Symmetry sectors of the spin-1/2 XXZ model on a graph of six sites and eleven bonds

The bonds ⟨ij⟩ are 1–2, 1–3, 1–4, 2–4, 2–5, 3–4, 3–5, 3–6, 4–5, 4–6, 5–6. H = Σ J [SᵢˣSⱼˣ + SᵢʸSⱼʸ + Δ SᵢᶻSⱼᶻ], in the sector whose total Sᶻ is N below its maximum. Enclose the lowest eigenvalue E₀, and find its symmetry, for
  N = 3; J = 4; Δ = 1

Bounds are rounded outwards (lower ones down, upper ones up), and the distance from E₀ to the levels of any other sector is rounded down.

Split the 20 states by their signs under the site swap (1 2)(3 5) and ↑ ↔ ↓. In a sector, the amplitudes of a few configurations fix the rest, and each row below gives Hψ at one of them.

Sector (+ +), on ↓↓↓↑↑↑, ↓↓↑↓↑↑, ↓↓↑↑↑↓, ↓↑↓↓↑↑, ↓↑↓↑↓↑, ↓↑↑↓↓↑: [[1, 2, 2, 2, 2, 2], [4, 1, 2, 0, 0, 4], [4, 2, −3, 0, 4, 4], [2, 0, 0, 1, 4, 4], [2, 0, 2, 4, −1, 4], [2, 2, 2, 4, 4, −3]]. Its characteristic polynomial is x⁶ + 4x⁵ − 107x⁴ − 680x³ − 13x² + 4708x + 5687 = (x − 11)(x² + 8x + 11)(x³ + 7x² − 9x − 47). At x = −7.4 − u, x³ + 7x² − 9x − 47 is −(u³ + 15.2u² + 51.68u + 2.304), which has no zero for u ≥ 0, and at x = −7.3 it has the other sign, 2.713. The factor x² + 8x + 11 first vanishes at −4 − √5 ≈ −6.24 and x − 11 vanishes at 11. So the lowest root lies between −7.4 and −7.3.

Sector (+ −), on ↓↓↓↑↑↑, ↓↓↑↓↑↑, ↓↓↑↑↑↓, ↓↑↓↓↑↑, ↓↑↓↑↓↑, ↓↑↑↓↓↑: [[1, 2, 2, 2, 2, 2], [4, 1, 2, 0, 0, 4], [4, 2, −3, 0, −4, −4], [2, 0, 0, −3, 0, 4], [2, 0, −2, 0, −1, 0], [2, 2, −2, 4, 0, −7]]. Its polynomial is x⁶ + 12x⁵ − 35x⁴ − 504x³ − 157x² + 1324x + 1023 = (x + 1)(x² − 8x + 11)(x³ + 19x² + 95x + 93). At x = −11.36 − u, x³ + 19x² + 95x + 93 is −(u³ + 15.08u² + 50.4688u + 0.261…), and at x = −11.35 it is about 0.24. The factor x + 1 vanishes at −1 and x² − 8x + 11 first vanishes at 4 − √5 ≈ 1.76. So the lowest root lies between −11.36 and −11.35.

Sector (− +), on ↓↓↓↑↑↑, ↓↑↓↓↑↑, ↓↑↓↑↓↑, ↓↑↑↓↓↑: [[−3, 2, 2, −2], [2, −3, 0, 0], [2, 0, −5, 0], [−2, 0, 0, −7]]. Each diagonal entry, less the sizes of the rest of its row, gives the start of a Gershgorin disc: −9, −5, −7, −9. So no level is below −9.

Sector (− −), on ↓↓↓↑↑↑, ↓↑↓↓↑↑, ↓↑↓↑↓↑, ↓↑↑↓↓↑: [[−3, 2, 2, −2], [2, 1, 4, 0], [2, 4, −5, 4], [−2, 0, 4, −3]]. Its polynomial is x⁴ + 10x³ − 16x² − 178x − 41 = (x² − 4x − 1)(x² + 14x + 41). The factor x² + 14x + 41 first vanishes at −7 − 2√2 ≈ −9.83 and x² − 4x − 1 first vanishes at 2 − √5 ≈ −0.24. The lowest root is −7 − 2√2 ≈ −9.8284.

So −11.36 ≤ E₀ ≤ −11.35, in sector (+ −). Every level of the other sectors is at least 1.52 higher. A bound from the fully symmetric sector alone would have been false.